A donor in a parabolic wire

The confinement has ω_x = 0.1 and ω_y = 0.25. In effective atomic units and without spin, H = ½p² + 0.005x² + 0.03125y² − 1/r. Enclose E, the second level with odd parity under x → −x, odd parity under y → −y and even parity under z → −z, in the 3D continuum.

Bounds, including intermediate ones, are rounded outwards (lower ones down, upper ones up). Gaps and percentages come from the printed numbers.

Expanded, H = H₀ − 1/r with H₀ = ½p² + 0.005x² + 0.03125y². Its normal modes have Ω = 0.1 along x, with one quantum of 0.1 for the odd parity; Ω = 0.25 along y, with one quantum of 0.25 for the odd parity, and motion along z is free. So its spectrum in the sector starts at E₀ = 0.525.

Dropping the harmonic terms leaves the Coulomb level n = 4, so E ≥ −1/32. Giving 0.155p² to the attraction puts its level n = 4 at −0.03125/0.31. Then H₀ − 0.155p² starts at 0.525·√0.69 ≥ 0.43609. Together, E ≥ 0.33528.

To prove E ≥ ε, show that H − ε has at most one negative eigenvalue. For a share t of the kinetic energy, write H − ε = [t(p² + λ²)/2 − 1/r] + W. The bracket is diagonal in the Sturmians, which are Coulomb functions with the common exponent λ and ⟨1/r⟩ = 1. Its entries are tλn − 1, with n = radial nodes + ℓ + 1, so only the first few are negative. If W ≥ 0, then W ≥ WP(PWP)⁻¹PW for any projector P (Aronszajn), and with P on a few Sturmians that leaves a finite matrix. For one function φ, with w = ⟨s, Wφ⟩ on each Sturmian s, the determinant changes sign, so that one negative eigenvalue is lifted, if ⟨φ, Wφ⟩ + Σw²/(tλn − 1) < 0. Sturmians left out of a table have w = 0.

Take t = 0.2, λ = 1.1 and ε = 0.348. Then H₀ − 0.1p² starts at 0.525·√0.8 ≥ 0.46957. That is at least ε + tλ²/2 = 0.469, so W ≥ 0. For the single Sturmian φ with nℓ, abs(m) = 4d, 2,
  Wφ = [3.52/r − 0.953 + 0.005x² + 0.03125y²]φ.
The table has each operator's element between s and φ at λ = 1. By scaling, w is their sum with the weights −0.953/1.1 ≈ −0.866364, 0.005/1.1³ ≈ 0.00375657 and 0.03125/1.1³ ≈ 0.0234786, plus 3.52 for s = φ.
s (nℓ, abs(m)) | overlap | x² | y² | w | tλn − 1 | w²/(tλn − 1)
3d, 2 | −√6/2 | −9√6 | −9√6 | 0.4607 | −0.34 | −0.6242
4d, 2 | 4 | 54 | 54 | 1.525 | −0.12 | −19.38
5d, 2 | −√14/2 | −108√14/7 | −108√14/7 | 0.04858 | 0.1 | 0.02360
5g, 4 | 0 | −25√6/2 | 25√6/2 | 0.6039 | 0.1 | 3.647
5g, 2 | 0 | 25√42/14 | 25√42/14 | 0.3152 | 0.1 | 0.9935
6d, 2 | 0 | 45√21/7 | 45√21/7 | 0.8023 | 0.32 | 2.012
6g, 4 | 0 | 8√15 | −8√15 | −0.6111 | 0.32 | 1.167
6g, 2 | 0 | −8√105/7 | −8√105/7 | −0.3189 | 0.32 | 0.3178
7d, 2 | 0 | −9√21/7 | −9√21/7 | −0.1605 | 0.54 | 0.04770
7g, 4 | 0 | −√330/2 | √330/2 | 0.1791 | 0.54 | 0.05940
7g, 2 | 0 | √2310/14 | √2310/14 | 0.09350 | 0.54 | 0.01619
The last column and ⟨φ, Wφ⟩ = 1.525 add up to −10 < 0. That lifts one of the two negative eigenvalues, so E ≥ 0.348.

Now P takes all Sturmians with n ≤ N. The upper bound is Rayleigh–Ritz's in the same shells, with its own λ, and both are checked in interval arithmetic.
N | functions | λ | t | lower | upper | gap/binding | seconds, given λ
4 | 2 | 0.9 | 0.23 | 0.367 | 0.84 | 5.6 | 0.009
5 | 5 | 1.1 | 0.16 | 0.384 | 0.62 | 2.8 | 0.01
7 | 14 | 1.1 | 0.132 | 0.409 | 0.510 | 1.2 | 0.02
9 | 30 | 1.1 | 0.116 | 0.423 | 0.470 | 0.56 | 0.02
12 | 70 | 1.1 | 0.104 | 0.4340 | 0.454 | 0.24 | 0.05
16 | 168 | 1.1 | 0.1 | 0.4375 | 0.4437 | 0.074 | 0.09
22 | 440 | 1.5 | 0.061 | 0.4399 | 0.4411 | 0.014 | 0.5
The binding energy obeys 0.0839 ≤ E₀ − E ≤ 0.0851, and relative gaps use its lower end. The earlier lower bounds fall short of the best upper one by 563% (free atom), 126% (shared kinetic energy) and 111% (one-function projection).

Keeping only the lowest angular momenta, at N = 16 and the same λ, with t searched afresh:
max ℓ | its weight in ψ at N = 22 (uncertified) | lower | upper
2 | 0.1070 | 0.357 | 0.73
4 | 0.3698 | 0.398 | 0.58
6 | 0.2848 | 0.419 | 0.497
8 | 0.1427 | 0.4322 | 0.467
10 | 0.0603 | 0.4349 | 0.453

The best Ritz function's moments (uncertified) are ⟨1/r⟩ ≈ 0.129, ⟨x²⟩ ≈ 13.8, ⟨y²⟩ ≈ 5.88 and ⟨z²⟩ ≈ 70.2.

Other levels, bounded the same way:
sector | level | lower | upper | level − E ≥ | ≤
even in x, even in y, even in z | 1 | −0.468365 | −0.468360 | −0.909465 | −0.908260
even in x, even in y, odd in z | 1 | −0.028699 | −0.028697 | −0.469799 | −0.468597
odd in x, even in y, even in z | 1 | 0.003033 | 0.003039 | −0.438067 | −0.436861
odd in x, odd in y, even in z | 1 | 0.308603 | 0.308605 | −0.132497 | −0.131295

Varying a factor on the confining frequencies:
factor | E₀ | binding at least | at most
0.3 | 0.1575 | 0.062799 | 0.062817
0.7 | 0.3675 | 0.07702 | 0.07769
1 | 0.525 | 0.0839 | 0.0851
1.4 | 0.735 | 0.0895 | 0.0938